Weighted Anderson clusters for a spin-½ Heisenberg branched chain with four sites and one pendant spin per cell

Each cell n ∈ ℤ has spins aₙ, bₙ, cₙ and dₙ of length ½ (ħ = 1), and

H = Σₙ [0.5 aₙ·bₙ + aₙ·cₙ + cₙ·aₙ₊₁ + bₙ·dₙ].

Bound the ground-state energy per cell, e, by sharing each coupling among its copies in a finite cluster, equally and then optimally.

Gaps and percentage ranges come from the printed, rounded bounds, and the ranges are rounded outwards (lower ends down, upper ends up).

If the translates of K add up to H, then e is at least K's lowest level. All bounds are verified and rounded outwards. On the consecutive sites a₁, b₁, c₁, d₁, a₂ (written a₁…a₂), equal shares give

K = (1/2) a₁·b₁ + a₁·c₁ + c₁·a₂ + b₁·d₁.

The sectors of K begin at −1.7893 for total spin ½ (5 multiplets), −0.703 for 3/2 (4) and 0.875 for 5/2 (1). So e ≥ −1.790.

On a₁…a₃, equal shares give

K = (1/4) (a₁·b₁ + a₂·b₂) + (1/2) (a₁·c₁ + a₂·c₂ + c₁·a₂ + c₂·a₃ + b₁·d₁ + b₂·d₂).

The sectors of K begin at −1.748 for total spin ½ (42 multiplets), −1.266 for 3/2 (48), −0.740 for 5/2 (27), −0.106 for 7/2 (8) and 0.875 for 9/2 (1). So e ≥ −1.748.

The lowest multiplet has ⟨a₁·b₁⟩ = −0.148 and ⟨a₂·b₂⟩ = −0.139; ⟨a₁·c₁⟩ = −0.56 and ⟨a₂·c₂⟩ = −0.36; ⟨c₁·a₂⟩ = −0.39 and ⟨c₂·a₃⟩ = −0.59. To first order, moving part of a positive coupling to a copy with a higher mean raises the level. Optimizing and rounding gives

K = 0.1 a₁·b₁ + 0.4 a₂·b₂ + 0.3 a₁·c₁ + 0.7 a₂·c₂ + 0.7 c₁·a₂ + 0.3 c₂·a₃ + 0.3 b₁·d₁ + 0.7 b₂·d₂.

The sectors of K begin at −1.714 for total spin ½, −1.414 for 3/2, −1.065 for 5/2, −0.411 for 7/2 and 0.875 for 9/2. So e ≥ −1.714.

Matrix-product states of bond dimension χ give e ≤ −1.286 (χ = 2), −1.633 (χ = 4), −1.658 (χ = 8), −1.662 (χ = 16) and −1.663 (χ = 32 to 48). For 13 of the 33 clusters tried, picked by their results, the table has the lower bound with equal shares, that level's total spin, and the bound with optimized shares. A gap is the distance to −1.663 as a fraction of |e| ≈ 1.663.

cluster | spins | states | equal shares | total spin | gap | optimized | gap | time
a₁…a₂ | 5 | 32 | −1.790 | ½ | 7.6% | −1.790 | 7.6% | 0.01 s
c₁…d₂ | 6 | 64 | −1.775 | degenerate | 6.7% | −1.775 | 6.7% | 0.01 s
c₁…a₃ | 7 | 128 | −1.779 | ½ | 7.0% | −1.775 | 6.7% | 0.04 s
a₁…d₂ | 8 | 256 | −1.778 | 0 | 6.9% | −1.774 | 6.7% | 0.05 s
a₁…a₃ | 9 | 512 | −1.748 | ½ | 5.1% | −1.714 | 3.1% | 0.09 s
b₁…b₃ | 9 | 512 | −1.831 | ½ | 10% | −1.774 | 6.7% | 0.06 s
c₁…c₃ | 9 | 512 | −1.763 | degenerate | 6.0% | −1.717 | 3.2% | 0.06 s
d₁…d₃ | 9 | 512 | −1.778 | ½ | 6.9% | −1.774 | 6.7% | 0.07 s
c₁…d₃ | 10 | 1024 | −1.739 | degenerate | 4.6% | −1.711 | 2.9% | 0.07 s
c₁…a₄ | 11 | 2048 | −1.734 | ½ | 4.3% | −1.711 | 2.9% | 0.1 s
a₁…d₃ | 12 | 4096 | −1.733 | 0 | 4.2% | −1.711 | 2.9% | 0.3 s
a₁…a₄ | 13 | 8192 | −1.727 | ½ | 3.8% | −1.691 | 1.7% | 0.4 s
c₁…d₄ | 14 | 16384 | −1.721 | degenerate | 3.5% | −1.690 | 1.6% | 1 s

So −1.690 ≤ e ≤ −1.663. The lower bound comes from the row c₁…d₄, whose shares are listed below. Optimized, a₁…a₃ already beats the −1.721 of 14 spins with equal shares. The cluster b₁…b₃, which cuts a₁·b₁, a₁·c₁ on the left and a₃·c₃, b₃·d₃ on the right, leaves an optimized gap of 0.111, which is 2.2 times the 0.051 of a₁…a₃, which cuts c₀·a₁ on the left and a₃·b₃, a₃·c₃ on the right. On c₁…d₃ optimizing gains 0.028. With the rest kept equal, reweighting aₙ·bₙ alone recovers under 0.1% of the unrounded gain; aₙ·cₙ, cₙ·aₙ₊₁ and bₙ·dₙ alone, over 99.9%.

On c₁…d₄, the rounded shares below, listed from left to right, prove e ≥ −1.690. At the optimum, some state of the lowest level gives all copies of a term one mean. The means are uncertified.

term | copies' means at equal shares (averaged over several lowest states) | new shares | common mean at the optimum | trial state
aₙ·bₙ | −0.10, −0.11, −0.10 | 0.12, 0.26, 0.12 | −0.112 | −0.114
aₙ·cₙ | −0.34, −0.46, −0.60 | 0.35, 0.5, 0.15 | −0.450 | −0.453
cₙ·aₙ₊₁ | −0.60, −0.46, −0.34 | 0.15, 0.5, 0.35 | −0.450 | −0.421
bₙ·dₙ | −0.74, −0.73, −0.74 | 0.25, 0.5, 0.25 | −0.733 | −0.733

The classical energy is −0.875, so fluctuations deepen it by 90.0 to 93.2%. Linear spin-wave theory gives −1.5005, above [−1.690, −1.663].

With coupling J on aₙ·cₙ, cₙ·aₙ₊₁ and bₙ·dₙ, the cluster a₁…a₃ has these rounded best shares. The upper bounds use χ ≤ 16.

J | equal-share bound | shares of aₙ·bₙ | aₙ·cₙ | cₙ·aₙ₊₁ | bₙ·dₙ | e ≥ | e ≤
0.25 | −0.578 | 0.08, 0.42 | 0.06, 0.19 | 0.22, 0.03 | 0.06, 0.19 | −0.547 | −0.532
0.5 | −0.932 | 0.1, 0.4 | 0.2, 0.3 | 0.4, 0.1 | 0.1, 0.4 | −0.907 | −0.876
1.5 | −2.593 | 0.1, 0.4 | 0.5, 1 | 1, 0.5 | 0.5, 1 | −2.546 | −2.470
2 | −3.444 | 0.1, 0.4 | 0.7, 1.3 | 1.3, 0.7 | 0.6, 1.4 | −3.384 | −3.284